Two electrons in an elliptic quantum dot

Two electrons in a trap with frequencies 1 and 2 have the relative Hamiltonian H = p² + ¼[x² + 4y²] + λ/r on ℝ², in oscillator units, with λ = 6. E₁ ≤ E₂ ≤ … are its singlet levels that are odd in x and odd in y.

Bounds, including ρ, are rounded outwards (lower ones down, upper ones up). Gaps come from the printed numbers.

At λ = 0, the levels (i + ½) + 2(j + ½), with i odd and j odd, begin with 4.5 at (1, 1), 6.5 at (3, 1), 8.5 at (1, 3), 8.5 at (5, 1), 10.5 at (3, 3), 10.5 at (7, 1) and 12.5 at (1, 5). The tangent 6/r ≥ 9/2.62 − 3r²/2.62³ takes 0.6672 off each squared trap frequency, leaving modes 0.5769 and 1.8256. So E₁ ≥ 7.038 from 3.4351 + 1.5 × 0.5769 + 1.5 × 1.8256 and E₂ ≥ 8.192 from 3.4351 + 3.5 × 0.5769 + 1.5 × 1.8256.

Trial functions are rᵏ sin lθ exp(−0.35r²), with θ the angle from the x axis and |l| ≤ k ≤ D. H sends rᵏ to (l² − k²)rᵏ⁻² + λrᵏ⁻¹ + (1.4k + 1.4)rᵏ + (0.51 − 0.75 cos²θ)rᵏ⁺², and between l = 2, 4 and 6, cos²θ has diagonal 1/2, 1/2, 1/2 and couplings 1/4 and 1/4.

Levels rise with λ, and if Eₙ₊₁ ≥ ρ, a state with mean η < ρ and variance σ² proves Eₙ ≥ η − σ²/(ρ − η). So start from E₇ ≥ 12.5, and raise λ while the Ritz value of E₆ (D = 28) stays under that.
λ | Ritz values just below η | η − σ²/(ρ − η) | from here on
5 | 8.60, 10.32, 10.71, 12.13 | 12.4420 − (6.4×10⁻⁹)/(12.5 − 12.4420) | E₆ ≥ 12.441
5.8 | 7.29, 8.92, 10.61, 11.03 | 12.3795 − (8.0×10⁻⁹)/(12.441 − 12.3795) | E₅ ≥ 12.379
6 | 7.38, 9.00, 10.68 | 11.11204 − (8.48×10⁻¹¹)/(12.379 − 11.11204) | E₄ ≥ 11.112

At λ = 6, take ρ = 11.112. On the lowest three Ritz vectors, each negative eigenvalue μ of H − ρ against (H − ρ)² gives one of Lehmann's lower bounds ρ + 1/μ, from E₃ down. E₁'s gap is relative to its Coulomb shift 2.88.
D | functions | E₃ | E₂ | E₁ | σ² for E₁ | gap | time
4 | 4 | [8.33, 11.78] | [7.18, 10.01] | ≤ 7.508 | 0.44 | – | 7 ms
6 | 9 | [8.82, 11.16] | [7.36, 9.24] | ≤ 7.395 | 0.10 | – | 9 ms
8 | 16 | [9.09, 10.90] | [7.47, 9.04] | [7.321, 7.379] | 0.015 | 2.0% | 10 ms
12 | 36 | [10.50, 10.69] | [8.9955, 8.9986] | [7.376850, 7.376886] | 0.00012 | 0.0013% | 20 ms
16 | 64 | [10.6745, 10.6775] | [8.998019, 8.998041] | [7.37687629, 7.37687644] | 5.3×10⁻⁷ | 5.2×10⁻⁶% | 30 ms
24 | 144 | [10.67740412, 10.67740423] | [8.998037513, 8.998037514] | [7.376876412, 7.376876413] | 3.9×10⁻¹² | 3.5×10⁻⁸% | 0.098 s
For E₁ alone, ρ = 8.192 would have served too. E₁'s trial state has weights 0.7609, 0.2114, 0.0254, 0.0021, 0.0001 in l = 2, 4, 6, 8, 10, and under 0.0001 in each other l.